Ground-state bootstrap of an anharmonic well in a magnetic field

A spinless particle of unit mass and charge moves in ℝ², with ħ = 1, in a uniform field B = 4 across the plane. H = ½(p − A)² + V, with A = ½B(−y, x) and
  V = 0.5(x² − 1)² + 2(y − x²/4)².
Bound the ground energy E₀ on both sides.

Bounds, including those on trial energies, are rounded outwards (lower ones down, upper ones up). Widths, growth factors and percentages come from the printed numbers, and keep two significant digits.

Expanded,
  H = 0.5p_x² + 0.5p_y² − 2xp_y + 2yp_x + 0.625x⁴ − x²y + x² + 4y² + 0.5.
Means are averaged over the symmetry x → −x with complex conjugation. The equations of motion are
  i[H, x] = p_x + 2y
  i[H, y] = p_y − 2x
  i[H, p_x] = 2p_y − 2.5x³ + 2xy − 2x
  i[H, p_y] = −2p_x + x² − 8y
and stationarity gives
  O = x: ⟨p_x⟩ + 2⟨y⟩ = 0
  O = p_y: −2⟨p_x⟩ + ⟨x²⟩ − 8⟨y⟩ = 0
  O = xy: ⟨xp_y⟩ + ⟨yp_x⟩ − 2⟨x²⟩ + 2⟨y²⟩ = 0
  O = xp_x: ⟨p_x²⟩ + 2⟨xp_y⟩ + 2⟨yp_x⟩ − 2.5⟨x⁴⟩ + 2⟨x²y⟩ − 2⟨x²⟩ = 0
  O = yp_y: ⟨p_y²⟩ − 2⟨xp_y⟩ − 2⟨yp_x⟩ + ⟨x²y⟩ − 8⟨y²⟩ = 0
No operator lowers the ground energy, so ⟨O†[H, O]⟩ ≥ 0:
  O = x − iy: −⟨xp_y⟩ + ⟨yp_x⟩ + 2⟨x²⟩ + 2⟨y²⟩ + 1 ≥ 0
  O = p_x + ip_y: −2⟨p_x²⟩ − 2⟨p_y²⟩ + 2.5⟨x³p_y⟩ + ⟨x²p_x⟩ − 2⟨xyp_y⟩ + 2⟨xp_y⟩ − 8⟨yp_x⟩ + 3.75⟨x²⟩ − ⟨y⟩ + 5 ≥ 0
  O = p_x − ip_y: 2⟨p_x²⟩ + 2⟨p_y²⟩ − 2.5⟨x³p_y⟩ − ⟨x²p_x⟩ + 2⟨xyp_y⟩ − 2⟨xp_y⟩ + 8⟨yp_x⟩ + 3.75⟨x²⟩ − ⟨y⟩ + 5 ≥ 0
  O = p_x − ix: −⟨p_x²⟩ + 2⟨xp_y⟩ − 2⟨yp_x⟩ − 2.5⟨x⁴⟩ + 2⟨x²y⟩ + 1.75⟨x²⟩ − ⟨y⟩ + 1.5 ≥ 0
  O = p_y − iy: −⟨p_y²⟩ + 2⟨xp_y⟩ − 2⟨yp_x⟩ + ⟨x²y⟩ − 8⟨y²⟩ + 4.5 ≥ 0
Products of x and p are Weyl-ordered.

The lowest Landau level and V ≥ 0 give E₀ ≥ 2. With mixed moments, H equals 2.23 + v†Gv, where the positive pivots of G's Gaussian elimination show that it is a sum of squares:
  v = (ip_y, p_x, y, x², ix, 1), G = [0.5, 0.436, 1.36, −0.122, −1, 0; 0.436, 0.5, 1, 0, −0.93, 0; 1.36, 1, 4, −0.5, −2.63, 0; −0.122, 0, −0.5, 0.625, 0.192, −0.516; −1, −0.93, −2.63, 0.192, 2.032, 0; 0, 0, 0, −0.516, 0, 0.56], pivots ≈ 0.50, 0.12, 0.012, 0.50, 0.0039, 0.027
So E₀ ≥ 2.23.

By themselves, squares O†O with O above weight 2 add nothing, since their leading terms can't cancel. They count in the rows that impose both ⟨O†O⟩ ≥ 0 and ⟨O†[H, O]⟩ ≥ 0. The weights are 1 for x and 2 for y and each momentum. The table has the least and greatest ⟨H⟩ that the constraints allow, for all O up to a weight, from exactly checked semidefinite duals. The width between them is relative to E₀ − min V ≈ 2.63.

constraints | free moments | lower | upper | width | seconds
squares only | 11 | 2.26 | none | — | 0.01
both, weight 2 | 5 | 2.26 | 2.732 | 0.18 | 0.03
both, weight 3 | 11 | 2.608 | 2.713 | 0.040 | 0.04
both, weight 4 | 19 | 2.63429 | 2.650 | 0.0060 | 0.1
both, weight 5 | 34 | 2.634626 | 2.63548 | 3.2×10⁻⁴ | 0.4
both, weight 6 | 46 | 2.63464250 | 2.63464258 | 3.0×10⁻⁸ | 2

A trial state with 46 oscillator states a mode gives E₀ ≤ 2.63464254. With constraints left out at weight 4, each bound's distance from the opposite end of the best interval, [2.63464250, 2.63464254], grows by the factor in brackets:

restriction | lower | upper
momenta appear in no product | 2.548 (×250) | 2.731 (×6.3)
no product of two momenta | 2.6291 (×16) | 2.676 (×2.7)
no O above weight 2 mixes variables | 2.606 (×81) | 2.688 (×3.5)
⟨O†[H, O]⟩ ≥ 0 only to weight 3, stationarity kept | 2.608 (×76) | 2.711 (×5.0)
⟨O†O⟩ only to weight 3 | 2.6268 (×22) | 2.676 (×2.7)

With ⟨H⟩ at most the trial state's energy, the constraints bound other means, beside uncertified values.

mean of | certified at weight 4 | an optimum with squares only
L = xp_y − yp_x | [0.509, 0.530] | 1.56
x² + y² | [0.6670, 0.6762] | 1.22
y | [0.1260, 0.1281] | 0.26
x² − y² | [0.3412, 0.3485] | 0.84
(x² + y²)² | [0.889, 0.907] | not fixed

The trial states (x + iy)ᵐ exp(−(x² + y²)/4v) have energies
  m = 0: 0.25/v + 0.5 + 5v + 1.875v² ≤ 2.824 at v = 0.21
  m = 1: 0.5/v − 1.5 + 10v + 5.625v² ≤ 3.225 at v = 0.2
At B = 0, weight 4 and a trial state put the ground energy in [1.600932, 1.600978], so the diamagnetic shift is in [1.0336645, 1.0337106]. Keeping the zero-field state adds B²⟨x² + y²⟩/8 ≈ 1.718, which is 66% above the shift's upper bound. In other fields, at weight 4:

B | E₀ | ⟨xp_y − yp_x⟩
2 | [1.9132, 1.9144] | [0.1946, 0.1976]
6 | [3.504, 3.532] | [0.92, 1.49]
8 | [4.422, 4.456] | [1.4, 2.6]